Weighted Anderson clusters for a spin-½ Heisenberg strip with two sites, two hexagons and one octagon per cell

Each cell n ∈ ℤ has spins aₙ and bₙ of length ½ (ħ = 1), and

H = Σₙ [aₙ·bₙ − 0.5 aₙ·bₙ₊₁ + bₙ·aₙ₊₂].

Bound the ground-state energy per cell, e, by sharing each coupling among its copies in a finite cluster, equally and then optimally.

Gaps and percentage ranges come from the printed, rounded bounds, and the ranges are rounded outwards (lower ends down, upper ends up).

If the translates of K add up to H, then e is at least K's lowest level. All bounds are verified and rounded outwards. On the consecutive sites a₁, b₁, a₂, b₂, a₃ (written a₁…a₃), equal shares give

K = (1/2) (a₁·b₁ + a₂·b₂) − (1/2) a₁·b₂ + b₁·a₃.

The sectors of K begin at −1.2365 for total spin ½ (5 multiplets), −0.801 for 3/2 (4) and 0.375 for 5/2 (1). So e ≥ −1.237.

The lowest multiplet has ⟨a₁·b₁⟩ = −0.23 and ⟨a₂·b₂⟩ = −0.69. To first order, moving part of a positive coupling to a copy with a higher mean raises the level. Optimizing and rounding gives

K = a₁·b₁ − 0.5 a₁·b₂ + b₁·a₃.

For total spin 3/2, with a₁ + b₁, a₁ + b₁ + a₂ and a₁ + b₁ + a₂ + b₂ of lengths (0, ½, 1), (1, ½, 1), (1, 3/2, 1) or (1, 3/2, 2), the matrix is [[−3/4, √3/8, √6/8, √10/8], [√3/8, 1/3, √2/24, −√30/24], [√6/8, √2/24, 2/3, −√15/24], [√10/8, −√30/24, −√15/24, −1/4]]. The sectors of K begin at −1.0943 for total spin ½, −1.0943 for 3/2 and 0.375 for 5/2. The lowest is a root of 512λ³ + 192λ² − 424λ − 23. So e ≥ −1.095. These shares leave a₂ out altogether.

Matrix-product states of bond dimension χ give e ≤ −0.797 (χ = 2), −0.912 (χ = 4), −0.926 (χ = 8), −0.935 (χ = 16), −0.936 (χ = 32) and −0.937 (χ = 48). For 11 of the 20 clusters tried, picked by their results, the table has the lower bound with equal shares, that level's total spin, and the bound with optimized shares. A gap is the distance to −0.937 as a fraction of |e| ≈ 0.937.

cluster | spins | states | equal shares | total spin | gap | optimized | gap | time
a₁…a₃ | 5 | 32 | −1.237 | ½ | 32% | −1.095 | 17% | 0.01 s
a₁…b₃ | 6 | 64 | −1.168 | 0 | 25% | −1.073 | 15% | 0.01 s
a₁…a₄ | 7 | 128 | −1.076 | ½ | 15% | −1.060 | 13% | 0.03 s
a₁…b₄ | 8 | 256 | −1.055 | 0 | 13% | −1.046 | 12% | 0.05 s
a₁…a₅ | 9 | 512 | −1.048 | ½ | 12% | −1.003 | 7.0% | 0.08 s
b₁…a₆ | 10 | 1024 | −1.019 | 1 | 8.8% | −0.988 | 5.4% | 0.1 s
a₁…a₆ | 11 | 2048 | −1.020 | ½ | 8.9% | −0.984 | 5.0% | 0.2 s
b₁…a₇ | 12 | 4096 | −1.036 | 0 | 11% | −0.982 | 4.8% | 0.6 s
a₁…a₇ | 13 | 8192 | −1.009 | ½ | 7.7% | −0.971 | 3.6% | 2 s
a₁…b₇ | 14 | 16384 | −0.999 | 0 | 6.6% | −0.969 | 3.4% | 7 s
b₁…a₈ | 14 | 16384 | −0.996 | 1 | 6.3% | −0.963 | 2.8% | 3 s

So −0.963 ≤ e ≤ −0.937. The lower bound comes from the row b₁…a₈, whose shares are listed below. Optimized, b₁…a₆ already beats the −0.996 of 14 spins with equal shares. On a₁…a₆ optimizing gains 0.036. With the rest kept equal, reweighting aₙ·bₙ and bₙ·aₙ₊₂ alone recovers 84% of the unrounded gain; aₙ·bₙ₊₁ alone, 6% (separate gains need not add up).

On b₁…a₈, the rounded shares below, listed from left to right, prove e ≥ −0.963. At the optimum, some state of the lowest level gives all copies of a term one mean. The means are uncertified.

term | copies' means at equal shares | new shares | common mean at the optimum | trial state
aₙ·bₙ | −0.58, −0.34, −0.44, −0.44, −0.34, −0.58 | 0.06, 0.18, 0.26, 0.26, 0.18, 0.06 | −0.438 | −0.446
aₙ·bₙ₊₁ | 0.15, 0.13, 0.16, 0.13, 0.15 | −0.04, −0.13, −0.16, −0.13, −0.04 | 0.149 | 0.146
bₙ·aₙ₊₂ | −0.60, −0.36, −0.45, −0.45, −0.36, −0.60 | 0.08, 0.17, 0.25, 0.25, 0.17, 0.08 | −0.450 | −0.418

The classical energy is −0.625, so fluctuations deepen it by 49.9 to 54.1%. Linear spin-wave theory gives −0.8847, above [−0.963, −0.937].

With coupling J on aₙ·bₙ and bₙ·aₙ₊₂, the cluster a₁…a₃ has these rounded best shares. The upper bounds use χ ≤ 16.

J | equal-share bound | shares of aₙ·bₙ | e ≥ | e ≤
0.25 | −0.391 | 0.25, 0 | −0.359 | −0.303
0.5 | −0.668 | 0.5, 0 | −0.601 | −0.508
1.5 | −1.816 | 1.5, 0 | −1.592 | −1.368
2 | −2.400 | 2, 0 | −2.090 | −1.804